Classical Heisenberg spins on the square lattice, with J₁, J₂, J₄ and J₆

The infinite square lattice consists of the integer points (x, y), with metric R² = x² + y². Each site has a classical unit vector S in three dimensions, and H = Σ J Sᵢ·Sⱼ, counting each pair once, with couplings labelled by symmetry class.

class | R² | example | pairs per site
1 | 1 | (0,0) to (1,0) | 2
2 | 2 | (0,0) to (1,1) | 2
4 | 5 | (0,0) to (2,1) | 4
6 | 9 | (0,0) to (3,0) | 2

Bound the ground-state energy per site, E₀, for (J₁, J₂, J₄, J₆) = (4, 1, −1, 1), (5, 1, −1, −1), (3, 3, 1, 1) and (20, 4, −2, 1).

Decimal bounds are rounded outwards (lower ones down, upper ones up). The field that saturates the spins is rounded up, and gaps come from the printed bounds.

The Luttinger–Tisza method relaxes |S| = 1 on every site to ⟨|S|²⟩ = 1 on average. The energy is then a quadratic form in Fourier modes, so E₀ ≥ min λ(k), where λ is Λ = ½ Σ J e^(ik·r), summed over the separations r. Here k·r = ux + vy.
Λ = J₁(cos u + cos v) + 2J₂ cos u cos v + 2J₄(cos 2u cos v + cos u cos 2v) + J₆(cos 3u + cos 3v)

Symmetric points of the zone give:
k₁ = (0°, 0°): 2J₁ + 2J₂ + 4J₄ + 2J₆
k₂ = (180°, 0°): −2J₂
k₃ = (180°, 180°): 2J₂ − 2J₁ − 4J₄ − 2J₆

For (4, 1, −1, 1), in terms of each class's mean C = ⟨Sᵢ·Sⱼ⟩, the energy per site is E = 8C₁ + 2C₂ − 4C₄ + 2C₆ ≥ −16. A squared sum of the spins a, b, c, … of a cluster is never negative, and averaging it over the cluster's symmetry images constrains these means. Brackets give the classes of its pairs. Elaborate squares can do better than simple ones, but are listed only where they match the best bound from λ.
On the 4-site cluster a (−1,0), b (2,0), c (0,1), d (1,1) [cd in class 1; ac, bd in 2; ad, bc in 4; ab in 6], ⟨|c + d − a − b|²⟩ = 4 + 2C₁ − 4C₂ − 4C₄ + 2C₆, so L₁ = 2 + C₁ − 2C₂ − 2C₄ + C₆ ≥ 0.
On the square a (0,0), b (1,0), c (0,1), d (1,1) [ab, ac, bd, cd in 1; ad, bc in 2], ⟨|a + b + c + d|²⟩ = 4 + 8C₁ + 4C₂, so L₂ = 1 + 2C₁ + C₂ ≥ 0.
On (0,0), (2,1), (1,2) [bc in 2; ab, ac in 4], L₃ = ⟨|b + c − a|²⟩ = 3 + 2C₂ − 4C₄ ≥ 0. So E + 55/7 = (8/7)L₁ + (24/7)L₂ + (3/7)L₃ + (6/7)(1 + C₆) ≥ 0.
In floating point, λ = 8, −2, −4 at the symmetric points. A numerical search suggests the line k = (180°, q). Along it, with t = cos q, λ = 4t³ + 4t² − 3t − 7, which is least at t = 0.2676. The least found is −7.4397, at k = (180°, 74.5°). A grid of N steps along each reciprocal period misses at most B(2π/N)²/8, where B sums bounds on Λ's second derivatives in those phases. With B = 50, the grids N = 8, 64, 8192 (refined only where needed, in interval arithmetic) have the least λ = −7, −7.4359, −7.4397, and so prove E₀ ≥ −10.9, −7.497, −7.4398.
Coplanar spins at azimuth k·r on the site at r, with k = (180°, 74.5°), all at polar angle 90° (as whenever none is given), have C = (−0.36638, −0.26724, 0.56220, −0.86269) and E ≤ −7.4397. So −7.4398 ≤ E₀ ≤ −7.4397. Relative to the size of the upper bound, the gaps were 115% (bonds), 5.6% (squares) and 0.0013% (Luttinger–Tisza, all from the grid and rounding). The lower bound used only ⟨|S|²⟩ = 1, so it holds for every mode. The uniform mode has eigenvalue 8, so at magnetization M, E ≥ −7.4398 + 15.4398M², and a field h ≥ 30.88, which adds −hM, saturates the spins.

For (5, 1, −1, −1), E = 10C₁ + 2C₂ − 4C₄ − 2C₆ ≥ −18.
On a (0,−1), b (−2,0), c (0,0), d (1,0), e (0,1) [ac, cd, ce in 1; ad, de in 2; ae, bc in a further class 3, with R² = 4; ab, be in 4; bd in 6], L₄ = ⟨|a − b + c + d + e|²⟩ = 5 + 6C₁ + 4C₂ − 4C₄ − 2C₆ ≥ 0.
On a (0,−1), b (0,0), c (1,0), d (2,0), e (0,1) [ab, bc, be, cd in 1; ac, ce in 2; ae, bd in 3; ad, de in 4], L₅ = ⟨|a + b − c − d + e|²⟩ = 5 + 4C₁ − 4C₂ − 4C₄ ≥ 0. So E + 61/7 = (18/7)L₂ + (3/7)L₄ + (4/7)L₅ + (8/7)(1 − C₆) ≥ 0.
Here λ = 6, −2, −2 at the symmetric points. A numerical search suggests the line k = (q, q). Along it, with t = cos q, λ = −16t³ + 2t² + 20t, which is least at t = −0.6052. The least found is −7.8248, at k = (127.2°, 127.2°). With B = 52, the grids N = 8, 64, 8192 have the least λ = −7.4853, −7.8099, −7.8248, and so prove E₀ ≥ −11.5, −7.873, −7.8249.
Coplanar spins with k = (127.2°, 127.2°) have C = (−0.60460, 0.36554, 0.16259, 0.92978) and E ≤ −7.8248. So −7.8249 ≤ E₀ ≤ −7.8248. The gaps were 130% (bonds), 11% (squares) and 0.0013% (Luttinger–Tisza, all from the grid and rounding).

For (3, 3, 1, 1), E = 6C₁ + 6C₂ + 4C₄ + 2C₆ ≥ −18.
On the sites of L₁, ⟨|a + b + c + d|²⟩ = 4 + 2C₁ + 4C₂ + 4C₄ + 2C₆, so L₆ = 2 + C₁ + 2C₂ + 2C₄ + C₆ ≥ 0. So E + 6 = 2L₂ + 2L₆ ≥ 0.
Here λ = 18, −6, −6 at the symmetric points. The least found is −6, at k₂ and k₃.
Collinear spins with k = (180°, 0°) have C = (0, −1, 0, 0) and E = −6. So E₀ = −6. The gaps were 200% (bonds) and 0 (squares).

For (20, 4, −2, 1), E = 40C₁ + 8C₂ − 8C₄ + 2C₆ ≥ −58.
On the sites of L₁, ⟨|2c + 2d − a − b|²⟩ = 10 + 8C₁ − 8C₂ − 8C₄ + 2C₆, so L₇ = 5 + 4C₁ − 4C₂ − 4C₄ + C₆ ≥ 0. So E + 26 = 16L₂ + 2L₇ ≥ 0.
Here λ = 42, −8, −26 at the symmetric points. The least found is −26, at k₃.
Collinear spins with k = (180°, 180°) have C = (−1, 1, −1, −1) and E = −26. So E₀ = −26. The gaps were 123% (bonds) and 0 (squares).